How far apart must charges 1 and −1.02 be to hold a σ electron?

In atomic units and in the continuum, h = −∇²/2 − 1/r₁ + 1.02/r₂, with the centres fixed R apart. Bound R*, the infimum of the R at which h has a negative level with angular momentum 0 about the axis.

Bounds within the proof are rounded outwards (lower ones down, upper ones up), with P's coefficients rounded down. Gaps come from the printed bounds.

1. A positive supersolution. Put ξ = (r₁ + r₂)/R, η = (r₂ − r₁)/R, y = 1/(ξ + 1), x = (1 − η)/2 and ψ = yˢe^(βη)P(x). Then hψ/ψ is a positive multiple of GP/P − f, with
f = s(s − 1) − 2s²y − 0.02Rξ and GP = x(1 − x)(4βP′ − 4β²P − P″) + (1 − 2x)((2β − 2.02R)P − P′).
By Barta's inequality, P > 0 and GP ≥ P·sup f prove h ≥ 0 at this angular momentum. That carries over to all smaller R, since in units of R the operator R²h is linear in R, and purely kinetic at R = 0. x runs over [0, 1], where a polynomial is nonnegative if its coefficients' running sums are. Each P below has positive running sums.
At R = 0.59, s = 0.7 gives f = −0.1982 − 0.98y − 0.0118/y ≤ −0.1982 − 2√(0.98·0.0118) ≤ −0.41. With β = 0.4, P = 1 has GP + 0.41P = 0.0182 + 0.1436x + 0.64x², with running sums 0.0182, 0.1618, 0.8018.
At R = 0.8, s = 0.7 gives f = −0.194 − 0.98y − 0.016/y ≤ −0.194 − 2√(0.98·0.016) ≤ −0.44. With β = 0.3, P = 1 − 0.58x has GP + 0.44P = 0.004 + 0.15008x + 0.08624x² − 0.2088x³, with running sums 0.004, 0.15408, 0.24032, 0.03152.
At R = 0.86, s = 0.7 gives f = −0.1928 − 0.98y − 0.0172/y ≤ −0.1928 − 2√(0.98·0.0172) ≤ −0.45. With β = 0.2, P = 1 − 0.888x + 0.204x² has GP + 0.45P = 0.0008 − 0.0001664x + 0.007024x² + 0.0444576x³ + 0.03264x⁴, with running sums 0.0008, 0.0006336, 0.0076576, 0.0521152, 0.0847552.
At R = 0.87, s = 0.7 gives f = −0.1926 − 0.98y − 0.0174/y ≤ −0.1926 − 2√(0.98·0.0174) ≤ −0.45. With β = 0.2, P = 1 − 0.908x + 0.209x² − 0.004x³ has GP + 0.45P = 0.0006 + 0.0003192x + 0.001395x² + 0.0003028x³ + 0.0328208x⁴ − 0.00064x⁵, with running sums 0.0006, 0.0009192, 0.0023142, 0.002617, 0.0354378, 0.0347978.

2. A bound state at R = 1.3. Take e^(−0.2ξ)Y with Y = 1 + 1.1η + 0.5η² + 0.1η³. The volume element is (ξ² − η²)dξ dη. So for charges Z₁ and Z₂ and a decay rate w in ξ, ⟨h⟩ = 2⟨w²(ξ² − 1) + (1 − η²)Y′²/Y² − R(Z₁ + Z₂)ξ − R(Z₁ − Z₂)η⟩/(R²⟨ξ² − η²⟩), with separate averages over ξ and η. The weight e^(−0.4ξ) on ξ > 1 gives ⟨ξ⟩ = 7/2 and ⟨ξ²⟩ = 37/2. Also
Y² = 1 + 2.2η + 2.21η² + 1.3η³ + 0.47η⁴ + 0.1η⁵ + 0.01η⁶ and (1 − η²)Y′² = 1.21 + 2.2η + 0.45η² − 1.6η³ − 1.57η⁴ − 0.6η⁵ − 0.09η⁶.
The weight Y² has mean 19237/10500 on |η| < 1, and gives ⟨η⟩ = 10580/19237, ⟨η²⟩ = 26573/57711 and ⟨(1 − η²)Y′²/Y²⟩ = 10848/19237. So
⟨h⟩ ≈ 2(0.2²·17.5 + 0.56391 + 0.026·3.5 − 2.626·0.54998)/(1.3²(18.5 − 0.46045)), and ⟨h⟩ ≤ −0.0058. The continuum starts at 0, so there is a level.

Result: 0.87 ≤ R* ≤ 1.3. Relative to the upper bound, 1.3, the gaps are 54.6% (degree 0), 38.5% (degree 1), 33.8% (degree 2) and 33.1% (degree 3).

Second case. Bound R*, the infimum of the R at which h has a negative level with angular momentum 1 about the axis.

1. A positive supersolution. Put ξ = (r₁ + r₂)/R, η = (r₂ − r₁)/R, y = 1/(ξ + 1), x = (1 − η)/2 and ψ = ρe^(iφ)·yˢe^(βη)P(x), with ρ and φ cylindrical. Then hψ/ψ is a positive multiple of GP/P − f, with
f = s(s − 3) − 2s(s − 1)y − 0.02Rξ and GP = x(1 − x)(4βP′ − 4β²P − P″) + (1 − 2x)((4β − 2.02R)P − 2P′).
At R = 3.8, s = 1.9 gives f = −2.014 − 3.42y − 0.076/y ≤ −2.014 − 2√(3.42·0.076) ≤ −3.03. With β = 1.2, P = 1 has GP + 3.03P = 0.154 − 0.008x + 5.76x², with running sums 0.154, 0.146, 5.906.
At R = 4.2, s = 1.9 gives f = −2.006 − 3.42y − 0.084/y ≤ −2.006 − 2√(3.42·0.084) ≤ −3.07. With β = 1, P = 1 − 0.71x has GP + 3.07P = 0.006 + 0.29194x + 3.31272x² − 2.84x³, with running sums 0.006, 0.29794, 3.61066, 0.77066.
At R = 4.4, s = 1.9 gives f = −2.002 − 3.42y − 0.088/y ≤ −2.002 − 2√(3.42·0.088) ≤ −3.09. With β = 1.3, P = 1 − 0.3x − 0.33x² has GP + 3.09P = 0.002 + 0.0154x + 1.60054x² + 1.20072x³ − 2.2308x⁴, with running sums 0.002, 0.0174, 1.61794, 2.81866, 0.58786.
At R = 4.5, s = 2 gives f = −1.91 − 4y − 0.09/y ≤ −1.91 − 2√(4·0.09) ≤ −3.11. With β = 1, P = 1 − 0.99x + 0.03x² + 0.19x³ has GP + 3.11P = 0.0402x + 0.0424x² + 1.3092x³ − 0.9858x⁴ + 0.76x⁵, with running sums 0, 0.0402, 0.0826, 1.3918, 0.406, 1.166.

2. A bound state at R = 5.8. Take ρe^(iφ)·e^(−0.63ξ)Y with Y = 1 + 2.3η + 2.6η² + 1.4η³. The prefactor is harmonic, so it only changes the weights. The weight (ξ² − 1)e^(−1.26ξ) on ξ > 1 gives ⟨ξ⟩ = 6973/2373 and ⟨ξ²⟩ ≈ 10.3285. Also
Y² = 1 + 4.6η + 10.49η² + 14.76η³ + 13.2η⁴ + 7.28η⁵ + 1.96η⁶ and (1 − η²)Y′² = 5.29 + 23.92η + 41.07η² + 19.76η³ − 28.72η⁴ − 43.68η⁵ − 17.64η⁶.
The weight (1 − η²)Y² has mean 45389/15750 on |η| < 1, and gives ⟨η⟩ = 26584/45389, ⟨η²⟩ ≈ 0.413418 and ⟨(1 − η²)Y′²/Y²⟩ ≈ 2.36013. So
⟨h⟩ ≈ 2(0.63²·9.3285 + 2.36013 + 0.116·2.93847 − 11.716·0.585693)/(5.8²(10.3285 − 0.413418)), and ⟨h⟩ ≤ −0.00274.

Result: 4.5 ≤ R* ≤ 5.8. Relative to the upper bound, 5.8, the gaps are 34.5% (degree 0), 27.6% (degree 1), 24.1% (degree 2) and 22.4% (degree 3).

Third case. Bound R*, the infimum of the R at which h has a negative level with angular momentum 2 about the axis.

1. A positive supersolution. Put ξ = (r₁ + r₂)/R, η = (r₂ − r₁)/R, y = 1/(ξ + 1), x = (1 − η)/2 and ψ = ρ²e^(2iφ)·yˢe^(βη)P(x), with ρ and φ cylindrical. Then hψ/ψ is a positive multiple of GP/P − f, with
f = s(s − 5) − 2s(s − 2)y − 0.02Rξ and GP = x(1 − x)(4βP′ − 4β²P − P″) + (1 − 2x)((6β − 2.02R)P − 3P′).
At R = 9.9, s = 3.2 gives f = −5.562 − 7.68y − 0.198/y ≤ −5.562 − 2√(7.68·0.198) ≤ −8.02. With β = 2, P = 1 has GP + 8.02P = 0.022 − 0.004x + 16x², with running sums 0.022, 0.018, 16.018.
At R = 10, s = 3.2 gives f = −5.56 − 7.68y − 0.2/y ≤ −5.56 − 2√(7.68·0.2) ≤ −8.03. With β = 1.6, P = 1 − 0.86x has GP + 8.03P = 0.01 + 2.5062x + 6.3184x² − 8.8064x³, with running sums 0.01, 2.5162, 8.8346, 0.0282.
At R = 11, s = 3.2 gives f = −5.54 − 7.68y − 0.22/y ≤ −5.54 − 2√(7.68·0.22) ≤ −8.13. With β = 2.6, P = 1 + 0.503x − 0.599x² − 0.459x³ has GP + 8.13P = 0.001 + 0.00073x + 0.00271x² + 8.29663x³ + 4.45804x⁴ − 12.41136x⁵, with running sums 0.001, 0.00173, 0.00444, 8.30107, 12.75911, 0.34775.

2. A bound state at R = 13. Take ρ²e^(2iφ)·e^(−0.9ξ)Y with Y = 1 + 3η + 5η² + 6η³ + 3η⁴. The weight (ξ² − 1)²e^(−1.8ξ) on ξ > 1 gives ⟨ξ⟩ = 2803/873 and ⟨ξ²⟩ = 30649/2619. Also
Y² = 1 + 6η + 19η² + 42η³ + 67η⁴ + 78η⁵ + 66η⁶ + 36η⁷ + 9η⁸ and (1 − η²)Y′² = 9 + 60η + 199η² + 372η³ + 356η⁴ − 420η⁶ − 432η⁷ − 144η⁸.
The weight (1 − η²)²Y² has mean 5792/1287 on |η| < 1, and gives ⟨η⟩ = 213/362, ⟨η²⟩ = 500/1267 and ⟨(1 − η²)Y′²/Y²⟩ = 65483/12670. So
⟨h⟩ ≈ 2(0.9²·10.703 + 5.1684 + 0.26·3.2108 − 26.26·0.58840)/(13²(11.703 − 0.39463)), and ⟨h⟩ ≤ −0.00081.

Result: 11 ≤ R* ≤ 13. Relative to the upper bound, 13, the gaps are 23.8% (degree 0), 23.1% (degree 1) and 15.4% (degree 3).